Low levels of a harmonic trap with a Gaussian dimple, bounded by tangent power laws

In the continuum in three dimensions, H = −½∇² + V(r) (ħ = 1, unit mass), with V(r) = r²/2 − e^(−8r²). A level (n,ℓ) has n radial nodes and angular momentum ℓ. Bound (0,0), (0,1), (1,0), (0,2), (2,0), (0,4), (2,1), (1,3) and (3,0), with errors relative to each level's kinetic energy.

Bounds are rounded outwards (lower ones down, upper ones up). Errors and gaps come from the printed numbers.

Here V′ = r + 16r e^(−8r²) is positive, and V″ = 1 + (16 − 256r²)e^(−8r²). If V is a convex function of h(r), each tangent c + a h lies below V and bounds every level from below, by min–max. Concavity gives upper bounds. Any contact radius t is valid. The tables round the best t, and give the tangent's a and c, the level in the potential a h, and the bound that results. Errors are measured from the middle of the node count's intervals, in the last table.

For h = −1/r, rV″ + 2V′ = 3r + (48r − 256r³)e^(−8r²) is positive, so V is convex in h. Then a = t³ + 16t³e^(−8t²) and c = 1.5t² + (16t² − 1)e^(−8t²). The Coulomb levels give E ≥ c − 0.5a²/N², with N = n + ℓ + 1. This is best where t³V′ = t⁴ + 16t⁴e^(−8t²) equals N².
level | N | t | a | c | level of a h | lower | error
(0,0) | 1 | 1 | 1.0054 | 1.5050 | −0.5054 | 0.999 | 59%
(0,1) | 2 | 1.41 | 2.80323 | 2.9822 | −0.9823 | 1.99 | 40%
(1,0) | 2 | 1.41 | 2.80323 | 2.9822 | −0.9823 | 1.99 | 82%
(0,2) | 3 | 1.73 | 5.17772 | 4.48935 | −1.48938 | 2.99 | 29%
(2,0) | 3 | 1.73 | 5.17772 | 4.48935 | −1.48938 | 2.99 | 89%
(0,4) | 5 | 2.2 | 10.65 | 7.260 | −2.268 | 4.99 | 19%
(2,1) | 4 | 2 | 8.000 | 6.000 | −2.000 | 3.99 | 77%
(1,3) | 5 | 2.2 | 10.65 | 7.260 | −2.268 | 4.99 | 46%
(3,0) | 4 | 2 | 8.000 | 6.000 | −2.000 | 3.99 | 92%

For h = r², rV″ − V′ = −256r³e^(−8r²) is negative, so V is concave in h. Then a = 0.5 + 8e^(−8t²) and c = (−1 − 8t²)e^(−8t²). The oscillator gives E ≤ c + M√(0.5a), with M = 4n + 2ℓ + 3. This is best where t³V′ = t⁴ + 16t⁴e^(−8t²) equals 0.25M².
level | M | t | a | c | level of a h | upper | error
(0,0) | 3 | 1.22 | 0.50005 | −0.0001 | 1.5001 | 1.500 | 5.0%
(0,1) | 5 | 1.58 | 0.500000 | −4×10⁻⁸ | 2.50000 | 2.5000 | 0.34%
(1,0) | 7 | 1.87 | 0.50000 | −2×10⁻¹¹ | 3.5000 | 3.500 | 2.6%
(0,2) | 7 | 1.87 | 0.5000000 | −2×10⁻¹¹ | 3.500000 | 3.50000 | 0.026%
(2,0) | 11 | 2.3 | 0.50000 | −2×10⁻¹⁷ | 5.5000 | 5.501 | 1.7%
(0,4) | 11 | 2.3 | 0.500000000 | −2×10⁻¹⁷ | 5.50000000 | 5.5000001 | 0.00020%
(2,1) | 13 | 2.5 | 0.50000 | −1×10⁻²⁰ | 6.5000 | 6.501 | 0.39%
(1,3) | 13 | 2.5 | 0.5000000 | −1×10⁻²⁰ | 6.500000 | 6.50001 | 0.0059%
(3,0) | 15 | 2.7 | 0.50000 | −3×10⁻²⁴ | 7.5000 | 7.501 | 1.2%

A validated node count gives the true levels. They are shown with the gap between the best bounds above and the uncertified kinetic energy and mean radius:
level | E between | envelope gap | ⟨T⟩ | ⟨r⟩
(0,0) | 1.4607 and 1.4608 | 64% | 0.778 | 1.11
(0,1) | 2.49580 and 2.49581 | 41% | 1.25 | 1.50
(1,0) | 3.4539 and 3.4540 | 85% | 1.78 | 1.68
(0,2) | 3.499539 and 3.499540 | 29% | 1.75 | 1.80
(2,0) | 5.4538 and 5.4539 | 91% | 2.77 | 2.11
(0,4) | 5.499994 and 5.499995 | 19% | 2.75 | 2.29
(2,1) | 6.4882 and 6.4883 | 77% | 3.26 | 2.32
(1,3) | 6.499818 and 6.499819 | 46% | 3.25 | 2.41
(3,0) | 7.4557 and 7.4558 | 93% | 3.77 | 2.46

Of the eight steps between these levels in order of energy, the envelopes prove (0,0) < (0,1). Convexity in −1/r itself (Baumgartner–Grosse–Martin) puts (1,0) above (0,1), (1,3) above (0,4) and (3,0) above (2,1), in fact by 0.96, 1.0 and 0.97. Concavity in r² puts (1,0) below (0,2) and (2,1) below (1,3), in fact by 0.046 and 0.012.

Where the rounded working above lands on a short decimal, the bound is taken one unit further out, to allow for the digits not shown.